Quantum Max Cut on a graph with 12 vertices and 20 edges

On 12 qubits, hᵢⱼ = (1 − SWAPᵢⱼ)/2 projects on a singlet. Bound the top eigenvalue λ of Σ hᵢⱼ over the 20 edges 1–2, 1–4, 2–3, 2–5, 2–6, 3–4, 3–6, 4–5, 4–11, 5–6, 6–7, 7–8, 7–10, 7–12, 8–9, 9–10, 9–11, 9–12, 10–11, 11–12.

Bounds are rounded outwards (lower ones down, upper ones up). Percentages come from the printed bounds, and the share of λ that the matching achieves is rounded down.

Any state's score bounds λ from below. A maximum cut, {1,3,5,7,9,11} | {2,4,6,8,10,12}, misses 2–6, 9–11, and scores 18/2 as a product state. Singlets on the matching 1–2, 3–6, 4–5, 7–12, 8–9, 10–11 leave 1/4 on the other edges, and score 6 + 14/4 = 9.5.

From above, a star of d edges has Σh ≤ (d+1)/2, so the positive parts of 2⟨h⟩ − 1 form a fractional matching. Its dual, yᵢ + yⱼ ≥ 1 with y = 1 on {2,4,6,7,9,11} (0 elsewhere), gives λ ≤ (20 + 6)/2 = 13.

Squares of Hermitian operators are nonnegative, and expand by h² = h and {hᵢⱼ, hᵢₖ} = (hᵢⱼ + hᵢₖ − hⱼₖ)/2. Images are under the 8 symmetries generated by (10 12), (3 5) and (1 8)(2 9)(3 10)(4 7)(5 12)(6 11).
  (9 − 5h₁,₂ − 4(h₂,₃ + h₂,₅) − 2h₂,₆)² = 81 − 40h₁,₂ − 34(h₂,₃ + h₂,₅) − 19h₂,₆ − 10(h₁,₃ + h₁,₅) − 5h₁,₆ − 8h₃,₅ − 4(h₃,₆ + h₅,₆), weight 7, 2 images
  (2 − (h₁,₄ + h₃,₄ + h₄,₅))² = 4 − 2(h₁,₄ + h₃,₄ + h₄,₅) − 0.5(h₁,₃ + h₁,₅ + h₃,₅), weight 15, 2 images
  (7 − 3(h₁,₄ + h₃,₄ + h₄,₅) − 2h₄,₁₁)² = 49 − 21(h₁,₄ + h₃,₄ + h₄,₅) − 15h₄,₁₁ − 4.5(h₁,₃ + h₁,₅ + h₃,₅) − 3(h₁,₁₁ + h₃,₁₁ + h₅,₁₁), weight 12, 2 images
  (10 − 3h₂,₆ − 6(h₃,₆ + h₅,₆) − 2h₆,₇)² = 100 − 30h₂,₆ − 51(h₃,₆ + h₅,₆) − 21h₆,₇ − 9(h₂,₃ + h₂,₅) − 3h₂,₇ − 18h₃,₅ − 6(h₃,₇ + h₅,₇), weight 5, 2 images
The weighted sum is ≥ 0, with constant 2×7×81 + 2×15×4 + 2×12×49 + 2×5×100 = 3430. Dropping non-edges, each coefficient of −h should reach 283:
  1–2, 8–9: 7×40 = 280, short by 3 each
  1–4, 7–8: 15×2 + 12×21 = 282, short by 1 each
  2–3, 2–5, 9–10, 9–12: 7×34 + 5×9 = 283
  2–6, 9–11: 7×19 + 5×30 = 283
  3–4, 4–5, 7–10, 7–12: 15×2 + 12×21 = 282, short by 1 each
  3–6, 5–6, 10–11, 11–12: 7×4 + 5×51 = 283
  4–11, 6–7: 12×15 + 5×21 = 285
Since h ≤ 1, λ ≤ (3430 + 12)/283 < 12.1626.

Diagonalization certifies 11.62249 ≤ λ ≤ 11.62250. Measured from the lower end, the stars are 12% off and these squares 4.6%. At level k of a hierarchy, a semidefinite program finds the best sum of squares of degree-k polynomials in Paulis or swaps:
  Pauli level 1 (26 moments): λ ≤ 17.0001, 46% off
  swap level 1 (430 moments, 0.1 s): λ ≤ 11.6725, 0.43% off
  Pauli level 2 (430 moments, 0.3 s): λ ≤ 11.6499, 0.24% off
  swap level 1 plus products of two edges (1536 moments, 4 s): λ ≤ 11.62250, <0.001% off

Uncertified ⟨h⟩ at swap level 1 (in brackets, the top eigenstate), for one edge of each symmetry class: 0.78 (0.77) on 1–2, 0.66 (0.67) on 1–4, 0.58 (0.59) on 2–3, 0.09 (0.06) on 2–6, 0.62 (0.62) on 3–4, 0.70 (0.70) on 3–6, 0.51 (0.49) on 4–11. The relaxation puts 17.503 on the 55 pairs within {1…7,9,10,11,12}, where a total spin ≥ 1/2 allows (11 − 1)(11 + 3)/8 = 17.5. That constraint with its symmetry images gains almost nothing.

Total spin 6 scores 0. For each lower total spin S, the top eigenvalue, and its bound from swap level 1 with ⟨hS²⟩ = S(S+1)⟨h⟩ imposed:
  S = 5, irrep [11,1], dimension 12 − 1 = 11: 3.190; bound 3.302
  S = 4, irrep [10,2], dimension 66 − 12 = 54: 6.095; bound 6.332
  S = 3, irrep [9,3], dimension 220 − 66 = 154: 8.283; bound 8.658
  S = 2, irrep [8,4], dimension 495 − 220 = 275: 10.173; bound 10.331
  S = 1, irrep [7,5], dimension 792 − 495 = 297: 11.113; bound 11.333
  S = 0, irrep [6,6], dimension 924 − 792 = 132: 11.622; bound 11.672
Only S = 0 has a bound reaching λ.

By the printed squares alone, the matching achieves 9.5/12.1626 ≥ 78.1% of λ.